Temple and Schur bounds for Mn₄ as a butterfly

All 4 sites are Mn²⁺ (s = 5/2). H = Σ J Sᵢ·Sⱼ over 5 bonds (model values, cm⁻¹):
J = 3 on 1–3, 1–4, 2–4
J = 2 on 1–2, 2–3
Bound E(S), the lowest energy of total spin S, and find the ground state's spin.

Bounds are rounded outwards (lower ones down, upper ones up), and the squared elements w and the terms of Schur's sum are rounded up. Errors and differences come from the printed numbers.

With S(…) summing spins, H is H₀ = 3 S₁·S(3,4) + 2 S(1,3,4)·S₂ plus V = S₂·S₄. If S(3,4) and S(1,3,4) have spins a and b, H₀ has Kambe's levels ε = −1.5 a(a+1) + 0.5 b(b+1) + S(S+1) − 21.875. Also S₂·S₄ ≥ −(5/2)×(5/2 + 1) = −8.75.

By Weyl, a sector's nth level is at least its nth ε − 8.75; ρ is this bound for n = 2. Its first Kambe state has ⟨H⟩ = η ≥ E, where each bond of V adds J × projection factors × the dot product of the groups it joins. V's squared elements w to other states follow from 6j symbols, and only nonzero ones are listed. Temple gives E ≥ η − Σw/(ρ − η) if η < ρ. The Schur complement gives E ≥ L if L < ρ and Σ w/(ε − 8.75 − L) ≤ η − L.

S = 0, 6 multiplets: (a, b) = (5, 5/2) at ε = −62.5, (4, 5/2) at −47.5, (3, 5/2) at −35.5, (2, 5/2) at −26.5, …
  η = −62.5 + 1×(6/7)×(−35/4) = −70, and ρ = −56.25.
  To (4, 5/2) at −47.5: w < 1.91
  Temple: E ≥ −70 − 1.91/13.75 ≥ −70.139.
  Schur: L = −70.138 works, as 1.91/13.888 ≤ 0.1376 ≤ 0.138.

S = 1, 15 multiplets: (a, b) = (5, 5/2) at ε = −60.5, (5, 7/2) at −57, (4, 3/2) at −48, (4, 5/2) at −45.5, …
  η = −60.5 + 1×(6/7)×(−31/4) = −470/7, between −67.14286 and −67.14285, and ρ = −65.75.
  To (5, 7/2) at −57: w < 0.76531
  To (4, 3/2) at −48: w < 1.426
  To (4, 5/2) at −45.5: w < 1.4982
  To (4, 7/2) at −42: w < 0.0094483
  Temple: E ≥ −67.14286 − 3.6989583/1.39285 ≥ −69.799, worse than Weyl's −69.25.
  Schur: L = −67.764 works, as 0.76531/2.014 + 1.426/11.014 + 1.4982/13.514 + 0.0094483/17.014 ≤ 0.38 + 0.12948 + 0.11087 + 0.00056 = 0.62091 ≤ 0.62114.

Diagonalization certifies −70.109710 ≤ E(0) ≤ −70.109709. Errors from that upper end, relative to η − E ≈ −70 + 70.109709 = 0.109709, with Schur and Ritz keeping the lowest Kambe states exactly:
  Weyl: ≥ −71.25 (1039%)
  Temple: ≥ −70.139 (27%)
  1 state: ≥ −70.138 (26%), ≤ −70 (100%)
  2 states: ≥ −70.10998 (0.25%), ≤ −70.1084 (1.2%)
  3 states: ≥ −70.109712 (<0.01%), ≤ −70.109698 (0.010%)
Second-order perturbation theory, −70 − 1.91/15 ≈ −70.127, is too low by 16% of η − E.

For other spins Weyl gives E(2) ≥ −65.25 from (5, 5/2), E(3) ≥ −59.25 from (5, 5/2), E(4) ≥ −51.25 from (5, 5/2), and no less for the rest. So S = 0 is lowest, by between −67.764 + 70.109709 = 2.345709 and −67.14285 + 70.10971 = 2.96686 cm⁻¹.